Bosons with frustrated hopping on the ruby lattice at fixed chemical potential: moment bootstrap

Each site of the infinite ruby lattice (the 3.4.6.4 tiling) holds any number of bosons, n = b†b. A site has 2 hexagon bonds and 2 triangle bonds.
H = Σ_hexagon (b_i†b_j + h.c.) + 3 Σ_triangle (b_i†b_j + h.c.) + 20 Σ n_i(n_i − 1) − 8 Σ n_i.
Bound e, the lowest energy per site over all particle numbers.

Bounds and proved ranges are rounded outwards (lower ends down, upper ends up). Gaps come from the rounded bounds.

For a first lower bound, dropping (b_i + b_j)†(b_i + b_j) ≥ 0 from every bond leaves 20n(n − 1) − 16n on each site. For n = 0, 1, 2, … this convex function starts 0, −16, 8, 72, so e ≥ −16.

Trial states give the upper bounds −8 from mean-field theory, which has n = 1; −8.710 from a product of clusters of 3 sites.

The bootstrap works with the moments of a large periodic lattice's ground state, which stays a ground state when averaged over the space group, complex conjugation and the global phase. Let 1 be a neighbour of site 0 across a hexagon bond and 2 be a neighbour across a triangle bond, and average over the choices. Then
e = −8⟨n⟩ + 20⟨b†²b²⟩ + 2⟨b₀†b₁⟩ + 6⟨b₀†b₂⟩.
Minimizing this under constraints that the ground state obeys gives a lower bound. For any operators O, the matrix ⟨O†O′⟩ is positive (positivity), and ⟨[H, O]⟩ = 0 (stationarity). As no O can lower the energy, the matrix G(O, O′) = ½⟨O†[H, O′] + O′†[H, O]⟩ is positive too (stability). For example,
G(b, b) = 8⟨n⟩ − 40⟨b†²b²⟩ − 2⟨b₀†b₁⟩ − 6⟨b₀†b₂⟩
G(b†, b†) = −8 + 72⟨n⟩ + 40⟨b†²b²⟩ + 2⟨b₀†b₁⟩ + 6⟨b₀†b₂⟩
G(n, n) = −2⟨b₀†b₁⟩ − 6⟨b₀†b₂⟩
G(b², b²) = −24⟨b†²b²⟩ − 80⟨b†³b³⟩ − 4⟨b₀†²b₀b₁⟩ − 12⟨b₀†²b₀b₂⟩
G(b†b², b†b²) = −32⟨b†²b²⟩ − 112⟨b†³b³⟩ − 40⟨b†⁴b⁴⟩ − 4⟨b₀†²b₀b₁⟩ − 12⟨b₀†²b₀b₂⟩ − 2⟨b₀†³b₀²b₁⟩ − 6⟨b₀†³b₀²b₂⟩
G(b†², b†²) = 48 + 576⟨n⟩ + 504⟨b†²b²⟩ + 80⟨b†³b³⟩ + 8⟨b₀†b₁⟩ + 24⟨b₀†b₂⟩ + 4⟨b₀†²b₀b₁⟩ + 12⟨b₀†²b₀b₂⟩
G(b, b†b²) = −32⟨b†²b²⟩ − 40⟨b†³b³⟩ − 2⟨b₀†²b₀b₁⟩ − 6⟨b₀†²b₀b₂⟩

The first rung is positivity for the operators 1, b₀², b₀³, and b, b† and n on site 0 and its 4 neighbours. Later rungs add stationarity and stability, which grow with the moments in use, and these groups of operators with their adjoints (not counting any that the first rung has):
hops (8 operators): b_i†b_j, n_j on bonds at site 0
far (40 operators): b within three steps
two-step (28 operators): b_i†b_k for two-step paths that contain site 0, other than the hops
cubics (42 operators): b_i, n_i b_i, n_i b_j, b_i†b_j² on the hops' bonds
pairs (17 operators): b_i², b_i b_j there
quartics (25 operators): b_i†²b_i², b_i†²b_i b_j, n_i n_j there
integers: ⟨O†(n₀ − m)(n₀ − m − 1)O′⟩ is positive, for m = 0…3 and O of degree 2 or less
Each dual certificate is checked in interval arithmetic. Its residual is controlled by a priori bounds ⟨b†ᵏbᵏ⟩ ≤ 1.4, 0.57, 0.21, 0.11, … for k = 1, 2, …, which follow from G(bᵏ, bᵏ) ≥ 0.

Each row keeps the earlier constraints. Where there was a choice, the first column shows the gap that each candidate would leave, and the best was taken. Gaps to −8.710 are relative to the size of the best trial state's hopping energy, which is 1.25.
gap if added | added | moments | largest matrix | e ≥ | gap | seconds (other candidates excluded)
– | first rung | 13 | 6 | −13.001 | 343% | 0.03
– | stationarity and stability | 24 | 6 | −13.001 | 343% | 0.03
hops 125%, far 343%, two-step 218%, cubics 36%, pairs 343%, quartics 343%, integers 343% | cubics | 119 | 26 | −9.163 | 36% | 0.1
hops 34%, far 28%, two-step 35%, pairs 30%, quartics 35%, integers 22% | integers | 189 | 26 | −8.991 | 22% | 0.2
hops 22%, far 14%, two-step 22%, pairs 22%, quartics 22% | far | 386 | 46 | −8.883 | 14% | 0.9
hops 14%, two-step 14%, pairs 14%, quartics 14% | pairs | 441 | 46 | −8.879 | 14% | 2
hops 14%*, two-step 14%, quartics 13% | quartics | 500 | 46 | −8.875 | 13% | 1
hops 13%, two-step 13% | hops | 1559 | 46 | −8.868 | 13% | 8
– | two-step | 1709 | 67 | −8.854 | 12% | 12
The last rung has 212 stationarity equations. Its gap is 49% without stability, 14%* without quartics, 14% without far, 14% without cubics, 13% without hops, 13% without two-step and still 12% without any one of integers, stationarity or pairs. An asterisk means that the solver stalled short of the optimum, and the entry is the best that was certified with those constraints or some of them.

Some optimal moments of the first and last rungs follow. They are uncertified, and quantities at an optimum use their unrounded values. Extremizing a moment on the last rung, with the energy held below the best trial state's, proves a range for it. A dash marks a first-rung moment that isn't in e, or a range that wasn't calculated.
moment | first rung | last rung | proved range
⟨n⟩ | 1.000 | 0.993 | 0.947 to 1.003
⟨b†²b²⟩ | 0.000 | 0.034 | 0.027 to 0.041
⟨b₀†b₁⟩ | −1.00 | −0.15 | −0.23 to −0.05
⟨b₀†b₂⟩ | −0.500 | −0.217 | –
⟨n₀n₁⟩ | – | 0.982 | –
⟨b†³b³⟩ | – | 0.001 | –
At the last optimum, G(b, b†b²)² ≤ G(b, b) G(b†b², b†b²) reads 0.357² ≤ 8.17 × 0.383. The bounds leave open whether the density is exactly 1. Maximizing e under the same constraints, with no trial state, gives e ≤ −8.440. In all, −8.854 ≤ e ≤ −8.710. Fitted to the last rung's moments, the operator A ≈ b₀ + 4.17n₀b₀ + 0.62 Σ_hexagon b_j + 1.1 Σ_triangle b_j − 0.44n₀ Σ_hexagon b_j − 0.021n₀ Σ_triangle b_j − 0.42 Σ_hexagon n_j b_j + 2.73 Σ_triangle n_j b_j has ⟨A†A⟩ = 0.032 before rounding, against 0.99 for its first term alone, so its square is a nearly tight constraint.

With stationarity, stability, cubics, integers and far added, at other chemical potentials:
coefficient of Σ n | e ≥ | trial state's e | ⟨n⟩
2 | −1.01 | −0.51 | 0.19 to 0.68
−18 | −18.90 | −18.71 | 0.984 to 1.023
−28 | −28.98 | −28.71 | 0.99 to 1.17